H at 4 bohr from a hard wall, in a magnetic field of 0.25, m = −1: a two-sided bound from Temple's inequality, and the terms that raise the lower bound

An electron moves at distance r from a nucleus of charge 1 fixed at the origin. A magnetic field of strength 0.25 is parallel to z. In the symmetric gauge, and with spin left out, it adds 0.25²/8 times the squared distance from the axis, and 0.25/2 times the angular momentum about it. A hard wall confines it to z ≥ −4. E is the lowest level with angular momentum −1 about the z axis. In atomic units
  H = −∇²/2 + V, with V = −1/r + (r² − z²)/128 − 1/8.
The task is to bound E from both sides, without a basis set. Proved bounds are rounded outwards at each step, starting from unrounded values. The window and the final percentages come from the printed energies, and a number after “at most” is rounded up.

The configurations are |z| ≤ r with z ≥ −4. The lowest state is unique and has no nodes beyond those that its symmetry forces, so it is χ times a function of r and z, where χ = x − iy. As ∇²χ = 0, ∇²(χf) = χΔf, where Δf = ∇²f + 2∇χ·∇f/χ. Then
  |∇r|² = 1, |∇z|² = 1, ∇r·∇z = z/r, Δr = 4/r, Δz = 0.

Let E₁ be the next level among states of this form, or the start of their continuum if there is none. On these states (H − E)(H − E₁) ≥ 0, as no level lies between. For a trial state with mean ⟨H⟩ < E₁ and variance σ² = ⟨H²⟩ − ⟨H⟩², that gives
  ⟨H⟩ − σ²/(E₁ − ⟨H⟩) ≤ E ≤ ⟨H⟩ (Temple's inequality).
E₁ may be replaced by a proved lower bound that is still above ⟨H⟩, but not by a variational estimate, which is too high. So first bound E₁ from below.

Leaving out the wall can only lower each level. Share the kinetic energy between K = −κ∇²/2 − 1/r and L = −η²∇²/2 + (r² − z²)/128 − 1/8, with κ + η² = 1.
Take K first. This is hydrogen-like, with levels −1/(2κn²), and among all states with this angular momentum about the axis there is one with n = 2 below those with n = 3. So its two lowest levels are at least K₀ = −1/(8κ) and K₁ = −1/(18κ).
Now take L. This is an oscillator with frequencies 0.125η across the axis and 0 along it, whose potential is lowest at −0.125. Motion along the axis is free, so the spectrum is continuous from its lowest point. So its two lowest levels are at least L₀ = 0.25η − 0.125 and L₁ = 0.25η − 0.125.
By Weyl's inequality, E₁ is at least K₁ + L₀ and at least K₀ + L₁. Scan η from 0 to 0.95 in steps of 0.05. Some of the results, including the best, are:
  η | K₁ + L₀ | K₀ + L₁
  0 | −0.181 | −0.250
  0.3 | −0.112 | −0.188
  0.6 | −0.062 | −0.171
  0.9 | −0.193 | −0.558
  0.65 | −0.059 | −0.179
The best is η = 0.65, which proves E₁ ≥ −0.059.

So use E₁ ≥ −0.059. Now take ψ = χwP exp(−S), where w = 4 + z vanishes on the wall. For any function g,
  H(χg exp(−S)) = χ(Wg + ∇S·∇g − Δg/2) exp(−S), with W = V + ΔS/2 − |∇S|²/2.
The variance is the mean square of Hψ/ψ − ⟨H⟩, the deviation of the local energy. Each round shows how much of it lies in a few regions, but chooses its term by scanning a fixed list of 17 terms for P and 3 for S, with S limited to three terms in all. A constant in a denominator is tried at two values, and the better is used. Terms are ranked by the lower bound that they give. The best term, one of the next four, the one with the lowest ⟨H⟩ and a few drawn at random are shortlisted and optimized more thoroughly, and the best of them is kept. A large variational calculation, which is no part of the proof, is done first to set the regions and the constants, to measure gains and to judge when to stop.
The tables below are only computed. Those of the shortlists use unrounded values, and leave out near-ties with the best. For each state that is kept, P is optimized again after S is rounded, and ⟨H⟩ and σ² are enclosed by quadrature with rigorous error bounds.

Start with S = 0.7r and P = 1.
Then ⟨H⟩ ≈ −0.11088 and σ² ≤ 0.0102. Temple's correction is at most 0.0102/0.0518 ≤ 0.197, which proves −0.308 ≤ E ≤ −0.1108.

Round 1. Of four regions, which may overlap, those with the most variance are:
  region | probability | share of σ² | mean deviation there
  r < 1.7 | 8% | 20% | 0.09
  r > 5.2 | 19% | 41% | 0.09
  z < −1.7 | 2% | 19% | −0.28
With all the parameters optimized again for each shortlisted term:
  term | its coefficient | ⟨H⟩ | σ² | lower bound
  r² − z² in S | 0.035 | −0.1155 | 0.00330 | −0.174
  z/(5 + r) in P | −0.63 | −0.1170 | 0.00993 | −0.288
  r²z² in P | −0.000084 | −0.1126 | 0.00993 | −0.298
  z in S | 0.19 | −0.1210 | 0.00879 | −0.263
  r in P | 0.67 | −0.1192 | 0.00553 | −0.211
Keep r² − z² in S, although z in S gives a lower ⟨H⟩. Rounded, S = 0.5r + 0.034(r² − z²) and P = 1.
Then ⟨H⟩ ≈ −0.11600 and σ² ≤ 0.00331. Temple's correction is at most 0.00331/0.0570 ≤ 0.0581, which proves −0.1742 ≤ E ≤ −0.1160.

Round 2. Of four regions, which may overlap, those with the most variance are:
  region | probability | share of σ² | mean deviation there
  r > 5.2 | 20% | 19% | 0.042
  z < −1.7 | 2% | 30% | −0.20
  z > 3 | 25% | 20% | 0.049
With all the parameters optimized again for each shortlisted term:
  term | its coefficient | ⟨H⟩ | σ² | lower bound
  z in P | −0.12 | −0.13213 | 0.00123 | −0.1490
  z² in P | −0.0059 | −0.11781 | 0.00316 | −0.1715
  z/(5 + r) in P | −1.2 | −0.13307 | 0.00100 | −0.1466
  z in S | 0.22 | −0.13579 | 2.54×10⁻⁴ | −0.1391
Keep z in S. Rounded, S = 0.45r + 0.044(r² − z²) + 0.22z and P = 1.
Then ⟨H⟩ ≈ −0.135810 and σ² ≤ 2.54×10⁻⁴. Temple's correction is at most 2.54×10⁻⁴/0.0768 ≤ 0.00331, which proves −0.13913 ≤ E ≤ −0.13581.

Round 3. Of four regions, which may overlap, those with the most variance are:
  region | probability | share of σ² | mean deviation there
  r < 1.7 | 9% | 14% | −0.006
  r > 5.2 | 8% | 11% | within ±0.0005
  z < −1.7 | 8% | 64% | −0.002
With all the parameters optimized again for each shortlisted term:
  term | its coefficient | ⟨H⟩ | σ² | lower bound
  rz² in P | 0.0011 | −0.135639 | 2.15×10⁻⁴ | −0.13844
  z³/r in P | −0.0089 | −0.135640 | 1.69×10⁻⁴ | −0.13785
  1/(2 + r + z) in P | 0.19 | −0.135829 | 2.26×10⁻⁴ | −0.13877
  r³ in P | 0.00053 | −0.135730 | 2.39×10⁻⁴ | −0.13885
  z² in P | 0.0068 | −0.135723 | 2.12×10⁻⁴ | −0.13849
  z²/r in P | no gain (meaning under about 1% of what is left to gain)
Keep z³/r in P, although 1/(2 + r + z) in P gives a lower ⟨H⟩. Rounded, S = 0.454r + 0.044(r² − z²) + 0.215z and P = 1 − 0.009z³/r.
Then ⟨H⟩ ≈ −0.135624 and σ² ≤ 1.72×10⁻⁴. Temple's correction is at most 1.72×10⁻⁴/0.0766 ≤ 0.00225, which proves −0.13788 ≤ E ≤ −0.13562.

Round 4. Of four regions, which may overlap, those with the most variance are:
  region | probability | share of σ² | mean deviation there
  r > 5.2 | 7% | 24% | −0.007
  z < −1.7 | 9% | 41% | 0.006
  z > 3 | 6% | 24% | −0.022
With all the parameters optimized again for each shortlisted term:
  term | its coefficient | ⟨H⟩ | σ² | lower bound
  1/(5 + r − z) in P | 0.65 | −0.135673 | 1.55×10⁻⁴ | −0.13770
  1/(2 + r + z) in P | 0.18 | −0.135797 | 1.36×10⁻⁴ | −0.13756
  z² in P | 0.0058 | −0.135868 | 1.20×10⁻⁴ | −0.13743
  r² in P | 0.011 | −0.135883 | 9.80×10⁻⁵ | −0.13716
  z²/r in P | no gain
Keep r² in P. Rounded, S = 0.48r + 0.049(r² − z²) + 0.21z and P = 1 − 0.009z³/r + 0.011r².
Then ⟨H⟩ ≈ −0.135878 and σ² ≤ 9.98×10⁻⁵. Temple's correction is at most 9.98×10⁻⁵/0.0768 ≤ 0.00130, which proves −0.13718 ≤ E ≤ −0.13587.

Round 5. Of four regions, which may overlap, those with the most variance are:
  region | probability | share of σ² | mean deviation there
  r < 1.7 | 9% | 8% | 0.0015
  r > 5.2 | 9% | 21% | 0.007
  z < −1.7 | 8% | 58% | 0.014
With all the parameters optimized again for each shortlisted term:
  term | its coefficient | ⟨H⟩ | σ² | lower bound
  r³ in P | −0.00087 | −0.135916 | 8.30×10⁻⁵ | −0.13699
  z² in P | −0.0094 | −0.135924 | 7.45×10⁻⁵ | −0.13689
  r²z² in P | no gain
  rz² in P | −0.00040 | −0.135894 | 9.61×10⁻⁵ | −0.13714
  z/(2 + r) in P | −0.043 | −0.135882 | 9.42×10⁻⁵ | −0.13711
Keep z² in P. Rounded, S = 0.49r + 0.055(r² − z²) + 0.21z and P = 1 − 0.01z³/r + 0.022r² − 0.01z².
Then ⟨H⟩ ≈ −0.1359182 and σ² ≤ 7.57×10⁻⁵. Temple's correction is at most 7.57×10⁻⁵/0.0769 ≤ 9.85×10⁻⁴, which proves −0.136904 ≤ E ≤ −0.135918.
In one more round, the best term closes less than a fifth of the gap from the last table's best bound to the large calculation's E, so stop here.

The window is 9.9×10⁻⁴ wide. The large variational calculation gives E ≈ −0.135981 and E₁ ≤ 0.013 (computed). So 94% of the window lies below E, and a better bound on E₁ could cut Temple's correction by at most 49%.